Weighted cluster bounds for the Kondo–Hubbard model on a chain with four-rings and three sites per cell at n = 5/6

Spin-½ electrons move on an infinite one-dimensional lattice with sites A, B and C in each cell. Each site i also has a localized spin ½, labelled i′. Each cell's bonds, with the far end's cell offset in brackets, are of four types:
  α: A–C
  β: B–C
  γ: A–B(1), B–A(1)
  δ: B–B(1)
Coordination numbers are 3 for A, 5 for B, and 2 for C.

  H = −Σ_bonds t T_ij + Σ_sites [U d_i + J_K S_i·S_i′],

with T_ij = Σ_σ (c†_iσ c_jσ + h.c.), n_i = n_i↑ + n_i↓, d_i = n_i↑ n_i↓ and S_i the spin at i. Here t = 1, U = 1 and J_K = 6. There are n = 5/6 electrons per site, or 5/2 per cell, and e is the ground-state energy per site. How well do clusters of 2 to 5 sites, and stars, bound e from below?

Bounds are rounded outwards (lower ones down, upper ones up), and levels are rounded down unless marked “about”. Unless stated otherwise, gaps and percentages come from the printed numbers.

Single bonds. Sharing each site's terms equally among its bonds writes H − μ Σ n_i, with μ = −3.2, as a sum of two-site operators h.
  α, 1 per cell (1 = A, 2 = C): h = −T_12 + 2 S_1·S_1′ + (1/3) d_1 + 3 S_2·S_2′ + 0.5 d_2 + (16/15) n_1 + 1.6 n_2. With N = 0 to 4 electrons the lowest levels are 0, −1.2662, −1.3482, 1.4738 and 37/6.
  β, 1 per cell (1 = B, 2 = C): h = −T_12 + 1.2 S_1·S_1′ + 0.2 d_1 + 3 S_2·S_2′ + 0.5 d_2 + 0.64 n_1 + 1.6 n_2. The levels are 0, −1.2609, −1.2586, 0.5587 and 5.18.
  γ, 2 per cell (1 = A, 2 = B): h = −T_12 + 2 S_1·S_1′ + (1/3) d_1 + 1.2 S_2·S_2′ + 0.2 d_2 + (16/15) n_1 + 0.64 n_2. The levels are 0, −1.1310, −1.1443, 0.6138 and 296/75.
  δ, 1 per cell (1 = B, 2 = B): h = −T_12 + 1.2(S_1·S_1′ + S_2·S_2′) + 0.2(d_1 + d_2) + 0.64(n_1 + n_2). The levels are 0, −1.06, −1.1366, 0.42 and 2.96.
A cell has ⟨Σ n_i⟩ = 2.5, so e ≥ [−1.3482 − 1.2609 + 2 × (−1.1443) − 1.1366 − 3.2 × 2.5]/3 = −4.6781.

Stars. Give each site its own terms, with μ = −3, and half of each of its bonds. Its neighbours then enter through a single orbital 2, with hopping ½√(Σt²).
  A: Σt² = 3 × 1², so h = −√0.75 T_12 + 6 S_1·S_1′ + d_1 + 3 n_1, with lowest levels 0, −0.75 − 0.25√21 ≥ −1.8957, −1.7872, 2.75 − 0.25√301 ≥ −1.5874 and 7 for N = 0 to 4.
  B: Σt² = 5 × 1², so h = −√1.25 T_12 + 6 S_1·S_1′ + d_1 + 3 n_1, with lowest levels 0, −0.75 − 0.25√29 ≥ −2.0963, −1.9713, 2.75 − 0.25√309 ≥ −1.6446 and 7 for N = 0 to 4.
  C: Σt² = 2 × 1², so h = −√0.5 T_12 + 6 S_1·S_1′ + d_1 + 3 n_1, with lowest levels 0, −0.75 − 0.25√17 ≥ −1.7808, −1.6930, 2.75 − 0.75√33 ≥ −1.5585 and 7 for N = 0 to 4.
So e ≥ [−1.8957 − 2.0963 − 1.7808 − 3 × 2.5]/3 ≥ −4.4243.

Upper bounds come from trial states. Uncorrelated sites, filled at random so as to minimize just the on-site terms, have energy −3.75. A Fermi sea among frozen local spins in a quadrupled cell (a net spin of 0.08 per site, densities that differ by up to 0.52 on equivalent sites) gives e ≤ −1.9527. Matrix-product states of bond dimension 16, 40 and 100 give e ≤ −4.0993, −4.1308 and −4.1374. A gap is the distance from a lower bound to −4.1374, relative to the energy −3.75 + 4.1374 = 0.3874 gained over the uncorrelated sites.

Anderson's clusters. Averaging a ground state over the lattice's symmetries keeps its energy and gives equivalent terms equal means. So if a cluster operator h has the same total coefficient, for each type of term, as one cell of H − μ Σ n_i, then 3e − 2.5μ = ⟨h⟩, which is at least the lowest level λ of h over all sectors of particle number and Sᶻ. Each bound has its own best μ, and a cluster's means refer to a mixture of the lowest states of h with the right density. Several clusters (I, II, …) may share h, and then their λ add. In equal sharing, each of them counts once for every symmetric copy that it has per cell. The table gives the lower bound on e when each total is shared equally, and when the shares are optimized. Sites are named by position, so B1 is site B of cell 1.
row | sites | shape | bonds | largest sector | equal weights | optimized | gap | seconds
(a) | A0 B0 C0; A0 B0 B1 | path; path | 1α 1β; 1γ 1δ | 56 | −4.5329 | −4.4558 | 82% | 0.2
(b) | A0 B0 C0 B1 | 4-ring | 1α 1β 1γ 1δ | 346 | −4.3738 | −4.3575 | 57% | 0.2
(c) | B0 A1 B1 C1 B2 | three 4-rings | 1α 1β 2γ 2δ | 2252 | −4.2814 | −4.2776 | 36% | 1

Number the sites as listed, from 1. Row (a) has bonds α 13, β 23 in I and γ 13, δ 23 in II. Its optimized weights, at μ = −3, round to
  h on I = −T_13 − T_23 + 1.27 S_1·S_1′ + 0.68 S_2·S_2′ + 6 S_3·S_3′ + 0.6 d_1 + 0.53 d_2 + d_3 + 0.64 n_1 + 0.26 n_2 + 3 n_3.
  h on II = −2 T_13 − T_23 + 4.73 S_1·S_1′ + 1.15 S_2·S_2′ + 4.17 S_3·S_3′ + 0.4 d_1 + 0.32 d_2 + 0.15 d_3 + 2.36 n_1 + 0.46 n_2 + 2.28 n_3.
With 0, 1, 2, … electrons the lowest levels are about 0.00, −2.27, −2.504, −2.502, −1.10, 1.17, 9.93 on I; 0.00, −2.63, −3.364, −3.366, −1.62, 3.58, 11.07 on II. The proved minima give e ≥ [−2.5038 − 3.3657 − 3 × 2.5]/3 = −4.4565. A separate certificate, not shown, has less rounded coefficients, and its own minima over all particle numbers give −4.4558.

Row (b) has bonds α 13, β 23, γ 14, δ 24. Its optimized weights, at μ = −2.89, round to
  h = −T_13 − T_23 − 2 T_14 − T_24 + 6 S_1·S_1′ + 2.16 S_2·S_2′ + 3.84 S_4·S_4′ + 6 S_3·S_3′ + d_1 + 0.15 d_2 + 0.85 d_4 + d_3 + 2.89 n_1 + 0.98 n_2 + 1.91 n_4 + 2.89 n_3.
The levels are about 0.00, −3.19, −5.04, −5.848, −5.847, −3.06, 2.59, 10.84, 20.34. The proved minimum gives e ≥ [−5.8477 − 2.89 × 2.5]/3 ≥ −4.3576. A separate certificate with less rounded coefficients gives −4.3575.

Row (c) has bonds α 24, β 34, γ 12 25, δ 13 35. In its certificate, at μ = −3.18, h is the sum over rows of the coefficient times the average of the operators.
operators | equal share | mean at equal shares (uncertified) | optimized coefficient, rounded
S_i·S_i′ on B, total 6:
  S_1·S_1′, S_5·S_5′ | 2/3 | −0.55 | 3.59
  S_3·S_3′ | 1/3 | −0.43 | 2.41
d_i on B, total 1:
  d_1, d_5 | 2/3 | 0.02 | 0.63
  d_3 | 1/3 | 0.02 | 0.37
n_i on B, total 3.18:
  n_1, n_5 | 2/3 | 0.79 | 1.92
  n_3 | 1/3 | 0.67 | 1.26
The terms that leave no choice add −T_24 − T_34 − 2(T_12 + T_25)/2 − (T_13 + T_35)/2 + 6 S_2·S_2′ + d_2 + 6 S_4·S_4′ + d_4 + 3.18 n_2 + 3.18 n_4.
The levels are about 0.00, −2.54, −3.97, −4.63, −4.883, −4.74, −2.15, 0.51, 4.21, 12.59, 22.08. The proved minimum gives e ≥ [−4.8827 − 3.18 × 2.5]/3 ≥ −4.2776. Equal weights let ⟨n_1⟩ exceed ⟨n_3⟩ by 0.12, and the optimum brings both to about 0.75.

Reweighting (c) gains 0.0038, or 2.6% of its gap at equal weights. By the unrounded bounds of separate runs, reweighting only S_i·S_i′ gives 82% of that gain, only n_i gives 53% and only d_i gives 4%. Reweighting all but S_i·S_i′ gives 81%, all but n_i gives 94% and all but d_i gives over 99%.

The gap 0.1402 of (c) splits among the terms of H by the difference of their uncertified means:
term | coefficient per site | mean in the bound | in the best trial state | part of the gap
T_ij on α bonds | −1/3 | 0.25288 | 0.28287 | −0.0100
T_ij on β bonds | −1/3 | 0.42055 | 0.31165 | 0.0363
T_ij on γ bonds | −2/3 | 0.48027 | 0.30843 | 0.1146
T_ij on δ bonds | −1/3 | 0.46787 | 0.32219 | 0.0486
S_i·S_i′ on A | 2 | −0.60086 | −0.62545 | −0.0492
d_i on A | 1/3 | 0.00835 | 0.00796 | −0.0001
S_i·S_i′ on B | 2 | −0.51227 | −0.52267 | −0.0208
d_i on B | 1/3 | 0.01758 | 0.01023 | −0.0025
S_i·S_i′ on C | 2 | −0.68073 | −0.66900 | 0.0235
d_i on C | 1/3 | 0.00645 | 0.00595 | −0.0002

Result: −4.2776 ≤ e ≤ −4.1374, a gap of 36%. The lower bound comes from row (c), as worked above.